Order of two Bloch levels at Γ in a rhombohedral lattice with space group R3̄

A particle in the infinite continuum has H = −∇² + V, with

V = 0.6 C₁ − 0.3 C₂
C₁ = cos(x + z) + cos(y − z) + cos(x − y − z)
C₂ = cos(2x − y + 3z) + cos(x − 2y − 3z) + cos(x + y − 3z)

The coordinates are the phases bᵢ·r of the conventional cell's reciprocal basis, so ∇² = ∂x² + ∂x∂y + ∂y² + 0.75∂z², with energies in units of ħ²b₁²/2m. Reciprocal vectors G = (h, j, l) have integer entries with j + l − h divisible by 3, and |G|² = h² + hj + j² + 0.75l².

At Bloch vector k = (0, 0, 0), sector A is even under (x, y, z) → (y, −x + y, −z). Sector B is odd under (y, −x + y, −z). Bound their lowest levels, E_A and E_B, and Δ = E_B − E_A.

Bounds are rounded outwards (lower ones down, upper ones up). Percentages, and bounds on Δ for this V, come from the printed numbers.

Term by term V ≥ −(0.6×3 + 0.3×3) = −2.7, and subdividing the cell proves V ≥ v = −1.94.

Sector A has symmetrized waves of kinetic energy 0, 1.75, 3, …, of which ten are needed.

function | kinetic energy t | mean square
f₁ = 1 | 0 | 1
f₂ = cos(x + z) + cos(y − z) + cos(x − y − z) | 1.75 | 3/2
f₃ = cos(2x − y) + cos(x − 2y) + cos(x + y) | 3 | 3/2
f₄ = cos(x − 2z) + cos(y + 2z) + cos(x − y + 2z) | 4 | 3/2
f₅ = cos(2x + 2z) + cos(2y − 2z) + cos(2x − 2y − 2z) | 7 | 3/2
f₆ = cos(2x − y + 3z) + cos(x − 2y − 3z) + cos(x + y − 3z) | 9.75 | 3/2
f₇ = cos(3x − 2y + 2z) + cos(2x + y − 2z) + cos(x − 3y − 2z) | 10 | 3/2
f₈ = cos(x + 4z) + cos(y − 4z) + cos(x − y − 4z) | 13 | 3/2
f₉ = cos(2x − 4z) + cos(2y + 4z) + cos(2x − 2y + 4z) | 16 | 3/2
f₁₀ = cos(3x − y + 4z) + cos(2x − 3y − 4z) + cos(x + 2y − 4z) | 19 | 3/2

C₁f₁ = f₂
C₂f₁ = f₆
Vf₁ = 0.6 f₂ − 0.3 f₆
C₁f₂ = (3/2) f₁ + f₃ + f₄ + (1/2) f₅
C₂f₂ = (1/2) f₄ + (1/2) f₅ + (1/2) f₇ + (1/2) f₈ + (1/2) f₉ + (1/2) f₁₀
Vf₂ = 0.9 f₁ + 0.6 f₃ + 0.45 f₄ + 0.15 f₅ − 0.15 f₇ − 0.15 f₈ − 0.15 f₉ − 0.15 f₁₀

So f₁ has energy θ = 0, and squared couplings (after normalization) w₂ = 0.6²×(3/2) = 0.54 and w₆ = 0.3²×(3/2) = 0.135. Orthogonal to f₁ and f₂, H ≥ t + v ≥ 3 − 1.94 = 1.06. So E = −0.33 is a lower bound if the Schur complement of H − E on f₁ and f₂ is nonnegative. Each other function lowers that by at most the product of its couplings over t + v − E, which leaves [[a, b], [b, c]], with
a = 0.33 − 0.135/8.14 ≥ 0.3134
c = 3.12 − 0.54/1.39 − 0.30375/2.39 − 0.03375/5.39 − 0.03375/8.39 − 0.03375/11.39 − 0.03375/14.39 − 0.03375/17.39 ≥ 2.5868
b = 0.9
As a > 0 and ac ≥ b², E_A ≥ −0.33. From above, f₁ + u f₂ has energy (1.8 u + 2.625 u²)/(1 + 1.5 u²), and u = −0.3 gives E_A ≤ −0.267.

Sector B starts at t = 1.75, 3, 4, …, of which 15 are needed.

function | t | mean square
g₁ = sin(x + z) − sin(y − z) − sin(x − y − z) | 1.75 | 3/2
g₂ = sin(x − 2z) − sin(y + 2z) − sin(x − y + 2z) | 4 | 3/2
g₃ = sin(2x − z) − sin(2y + z) − sin(2x − 2y + z) | 4.75 | 3/2
g₄ = sin 3z | 6.75 | 1/2
g₅ = sin(2x + 2z) − sin(2y − 2z) − sin(2x − 2y − 2z) | 7 | 3/2
g₆ = sin(3x − y + z) − sin(2x − 3y − z) − sin(x + 2y − z) | 7.75 | 3/2
g₇ = sin(2x − y + 3z) − sin(x − 2y − 3z) − sin(x + y − 3z) | 9.75 | 3/2
g₈ = sin(2x − y − 3z) − sin(x − 2y + 3z) − sin(x + y + 3z) | 9.75 | 3/2
g₉ = sin(3x − 2y + 2z) − sin(2x + y − 2z) − sin(x − 3y − 2z) | 10 | 3/2
g₁₀ = sin(x + 4z) − sin(y − 4z) − sin(x − y − 4z) | 13 | 3/2
g₁₁ = sin(2x − 4z) − sin(2y + 4z) − sin(2x − 2y + 4z) | 16 | 3/2
g₁₂ = sin(3x − y + 4z) − sin(2x − 3y − 4z) − sin(x + 2y − 4z) | 19 | 3/2
g₁₃ = sin(x − 5z) − sin(y + 5z) − sin(x − y + 5z) | 19.75 | 3/2
g₁₄ = sin(2x + 5z) − sin(2y − 5z) − sin(2x − 2y − 5z) | 22.75 | 3/2
g₁₅ = sin(3x − 2y + 5z) − sin(2x + y − 5z) − sin(x − 3y − 5z) | 25.75 | 3/2

C₁g₁ = −g₂ + (1/2) g₅
C₂g₁ = (1/2) g₂ − (1/2) g₅ − (1/2) g₉ + (1/2) g₁₀ − (1/2) g₁₁ + (1/2) g₁₂
Vg₁ = −0.75 g₂ + 0.45 g₅ + 0.15 g₉ − 0.15 g₁₀ + 0.15 g₁₁ − 0.15 g₁₂
C₁g₂ = −g₁ + (1/2) g₃ − (3/2) g₄ − (1/2) g₇ + (1/2) g₈
C₂g₂ = (1/2) g₁ − (1/2) g₃ + (1/2) g₆ + (1/2) g₁₃ − (1/2) g₁₄ − (1/2) g₁₅
Vg₂ = −0.75 g₁ + 0.45 g₃ − 0.9 g₄ − 0.15 g₆ − 0.3 g₇ + 0.3 g₈ − 0.15 g₁₃ + 0.15 g₁₄ + 0.15 g₁₅

Here θ = 1.75, and w₂ = 0.75² = 0.5625, w₅ = 0.45² = 0.2025, w₉ = 0.15² = 0.0225, w₁₀ = 0.15² = 0.0225, w₁₁ = 0.15² = 0.0225 and w₁₂ = 0.15² = 0.0225. Keeping g₁ and g₂, with E = 1.059 below 3 − 1.94:
a = 0.691 − 0.2025/4.001 − 0.0225/7.001 − 0.0225/10.001 − 0.0225/13.001 − 0.0225/16.001 ≥ 0.6317
c = 2.941 − 0.2025/1.751 − 0.27/3.751 − 0.0225/4.751 − 0.18/6.751 − 0.0225/16.751 − 0.0225/19.751 − 0.0225/22.751 ≥ 2.7185
b = −0.75
As a > 0 and ac ≥ b², E_B ≥ 1.059. From above, g₁ + u g₂ has energy (1.75 − 1.5 u + 4 u²)/(1 + u²), and u = 0.3 gives E_B ≤ 1.523.

So far 1.326 ≤ Δ ≤ 1.853, which already puts A lower. Now let P project on a sector's n functions of least kinetic energy, listed above or not. Ritz's upper bound ignores the rest. Schur's lower bound keeps the couplings to them, but lowers V to −1.94 among them. Aronszajn's lowers W = V + 1.94 ≥ 0 to WP(PWP)⁻¹PW, and also bounds the second level, which Temple's inequality needs.

sector | n | Ritz (upper) | Schur | Aronszajn | Temple | (upper − best lower)/splitting | time
A | 1 | 0.00 | −0.85 | −0.70 | −0.89 | 40% | 3 ms
A | 3 | −0.281 | −0.309 | −0.308 | −0.371 | 1.5% | 4 ms
A | 7 | −0.287 | −0.303 | −0.303 | −0.350 | 0.90% | 6 ms
A | 16 | −0.29951 | −0.30008 | −0.30008 | −0.30409 | 0.032% | 5 ms
A | 36 | −0.3000161 | −0.3000256 | −0.3000255 | −0.3001410 | 0.00053% | 9 ms
B | 1 | 1.75 | 1.05 | 1.05 | no bound | 40% | 4 ms
B | 3 | 1.523 | 1.439 | 1.447 | 1.265 | 4.3% | 4 ms
B | 8 | 1.479 | 1.465 | 1.465 | 1.396 | 0.79% | 5 ms
B | 19 | 1.4710 | 1.4677 | 1.4678 | 1.4387 | 0.18% | 6 ms
B | 43 | 1.468081 | 1.468065 | 1.468066 | 1.467793 | 0.00085% | 8 ms

Hence 1.7680821 ≤ Δ ≤ 1.7681065, and A is lower. Among all the levels at this k (uncertified), E_A is band 1 and E_B is band 2.

First-order perturbation theory gives Δ = 1.75. Second order gives 0 − 0.54/1.75 − 0.135/9.75 ≈ −0.3224 for A, which is provably too low, by about 1.3% of |Δ|. For B it gives 1.75 − 0.5625/2.25 − 0.2025/5.25 − 0.0225/8.25 − 0.0225/11.25 − 0.0225/14.25 − 0.0225/17.25 ≈ 1.4538, which is provably too low, by about 0.81% of |Δ|.

By Hellmann–Feynman, ⟨C⟩ is a level's slope in that term's amplitude. Every term has mean 0 in f₁ and g₁. The means in the converged states are uncertified, and the last column is proved.

term | mean in state A | in state B | Δ without the term
C₁ | −0.90 | −0.68 | [1.74, 1.75]
C₂ | 0.07 | 0.43 | [1.87, 1.88]